Error bounds on the dipole moment μ_z of HAlNH

HAlNH is linear, in the order H–Al–N–H′ along z. It has Al–H = 1.56 Å, Al–N = 1.62 Å and N–H′ = 1.00 Å. Ĥ is the Coulomb Hamiltonian of 8 electrons (14 more are frozen) in 9 orbitals: 6σ² 7σ² 2π⁴ of Hartree–Fock (RHF) in cc-pVDZ, and the 5 virtual combinations closest to the STO-3G space. Its rounded integrals define a finite-basis problem, not the continuum one. Energies are in mEh, with totals counted from E(RHF) = −297.460 Eh. The Fock levels are 6σ −599 (46% on N), 7σ −518 (49% on H), 2π −333 (81% on N), 8σ 245 (59% on Al), 3π 259 (81% on Al), 9σ 617 (38% on H′) and 10σ 888 (43% on Al). Percentages are uncertified weights of orbitals on atoms and, below, of vectors in excitations i → a of the RHF determinant (only the largest are listed).

ψ is the lowest of 1436 ¹A₁ states (in C₂v), and A is the dipole moment μ_z, Σqz over all charges q, about the centre of nuclear charge (in D). Operators are projected on these states. Enclose ⟨A⟩ in ψ from the means E, a and standard deviations σ, Δ of Ĥ, A in trial states φ: Ritz vectors in the Hartree–Fock determinant's Krylov spaces. A sharp floor under the second level may be used. Bounds are rounded outwards. Widths are taken from the printed bounds; other table entries, intermediate steps and diagnostics use unrounded values.

As an exception, ratios quoted in the text come from the printed numbers. Bounds on sin θ are rounded up, and the worst-case cos θ down.

The one-electron matrix of A has the rounded eigenvalues −10.04, −4.92 (×2), −4.84, −0.09, 2.49 (×2), 5.8, 10.7, and the frozen electrons add 5.97. Filling the unrounded ones from either end with 4 pairs gives A₋ = −43.5 ≤ A ≤ A₊ = 49. Shell by shell, RHF gives 5.972 (frozen electrons) − 2×2.461 (6σ) + 2×5.851 (7σ) − 4×3.862 (2π) ≈ −2.7. The determinant's Δ² = 4×2.59² (2π → 3π) + 2×3.17² (7σ → 8σ) + 2×2.03² (6σ → 9σ) + 2×0.728² (6σ → 8σ) + 2×0.639² (7σ → 10σ) + … ≈ 7.58², and its σ² = 315² is 26% 2π² → 3π², 14% 6σ 2π → 3π 10σ and 8.0% 6σ 2π → 8σ 3π. The second ¹A₁ level (90% 2π → 3π), rounded down, is β = 194. A verified Cholesky factorization of Ĥ − β plus a rank-one term proves that only ψ lies below it (this step needs the whole matrix, and is not timed below).

Write ψ = φ cos θ + χ sin θ, with χ ⊥ φ. Any admixture of levels above β adds to the spread of φ's energy, so (Temple, Eckart) tan θ ≤ σ/(β − E), which for Krylov 2 is 142.7/(194 + 59.9): at worst, sin θ = 0.491 and cos θ = 0.8711. If B ⪰ 0 has mean b in φ, Cauchy–Schwarz gives ⟨B⟩ ≥ ⟨ψ|B|φ⟩²/b ≥ (b cos θ − Δ sin θ)²/b for a positive bracket (Weinhold). Here a = −2.54 and Δ = 7.076. For B = A + 43.5 the bracket is 40.96×0.8711 − 7.076×0.491 = 32.21, so ⟨A⟩ ≥ −43.5 + 32.21²/40.96 ≈ −18.2. For B = 49 − A the bracket is 51.54×0.8711 − 7.076×0.491 = 41.42, so ⟨A⟩ ≤ 49 − 41.42²/51.54 ≈ 16.

The same steps for each trial state, with the milliseconds taken to find it, give:
φ | dimension | ms | E | σ | a | Δ | sin θ ≤ | lower | upper
RHF | 1 | <0.1 | 0.0 | 315 | −2.69 | 7.58 | 0.852 | −38.1 | 40.8
Krylov 2 | 2 | 3 | −59.9 | 143 | −2.54 | 7.08 | 0.491 | −18.2 | 15.7
Krylov 4 | 4 | 5 | −72.4 | 54.8 | −2.22 | 6.73 | 0.202 | −6.6 | 2.5
Krylov 6 | 6 | 7 | −74.0 | 25.4 | −2.03 | 6.69 | 0.0943 | −3.7 | −0.3
Krylov 8 | 8 | 8 | −74.3 | 11.6 | −1.91 | 6.73 | 0.0432 | −2.6 | −1.2
Krylov 12 | 12 | 12 | −74.4 | 1.78 | −1.87 | 6.75 | 0.00663 | −1.97 | −1.78
Krylov 16 | 16 | 16 | −74.4 | 0.196 | −1.877 | 6.75 | 0.000731 | −1.887 | −1.866

The RHF value, −2.6939, is first excluded by Krylov 8, and Krylov 16 proves that correlation in this space raises ⟨A⟩ by 0.806 to 0.828 D. ⟨A⟩ is negative, as Krylov 6 is the first to prove, so that the H′ end is the negative one. The width at Krylov 16 is 2.6% of 0.817, the distance from RHF's −2.694 to the uncertified true −1.877.

Diagonalization (uncertified) gives E₀ = −74.40 and ⟨A⟩ = −1.8774, and locates the slack. For some of the trial states, the table compares the bound on sin θ that an exact E₀ would allow with the true value, and then shows what the error χ is made of and how much it changes ⟨A⟩:
φ | E − E₀ | Eckart's √((E − E₀)/(β − E₀)) | true sin θ | χ | unsigned cosine of χ and (A − a)φ | linear term, sin 2θ ⟨χ, Aφ⟩ | ⟨A⟩ − a
Krylov 2 | 15 | 0.24 | 0.13 | 49% doubles | 0.35 | 0.66 | 0.66
Krylov 4 | 2.0 | 0.087 | 0.057 | 69% singles | 0.44 | 0.34 | 0.34
Krylov 6 | 0.43 | 0.041 | 0.027 | 79% singles | 0.41 | 0.15 | 0.15
Krylov 8 | 0.072 | 0.017 | 0.0098 | 70% singles | 0.26 | 0.035 | 0.035
Krylov 12 | 0.0017 | 0.0026 | 0.0014 | 64% singles | 0.14 | −0.0027 | −0.0027

At Krylov 4, the bound on sin θ is 3.5 times the truth: it allows for an error only 268 above E₀, while the root-mean-square excitation is 965.

With Krylov 16's sin θ ≤ 0.000731, other observables are bounded too:
observable | range | RHF | a | Δ | lower | upper
occupation of 8σ, the number of electrons in that orbital | [0, 2] | 0 | 0.03258 | 0.224 | 0.03225 | 0.03292
quadrupole moment Θ_zz, ½Σq(3z² − r²) over all charges q, about the centre of nuclear charge (in ea₀²) | [−41.1, 40.9] | 0.366 | 1.109 | 11.5 | 1.092 | 1.127

Varying Al–N, with new orbitals, Krylov 16 gives:
Al–N | β − E | σ | sin θ ≤ | range | a | Δ | lower | upper
1.40 Å | 337 | 0.114 | 0.000339 | [−39.8, 45.9] | −1.4385 | 6.37 | −1.4429 | −1.4342
1.62 Å | 268 | 0.196 | 0.000731 | [−43.5, 49] | −1.877 | 6.75 | −1.887 | −1.866
1.90 Å | 198 | 0.446 | 0.00226 | [−49, 54] | −2.400 | 7.20 | −2.433 | −2.367
2.20 Å | 142 | 1.22 | 0.00860 | [−54, 59] | −2.79 | 7.64 | −2.93 | −2.65
2.60 Å | 93 | 3.37 | 0.0363 | [−60, 66] | −3.0 | 8.19 | −3.8 | −2.3

So ⟨A⟩ falls at each step up to 2.20 Å.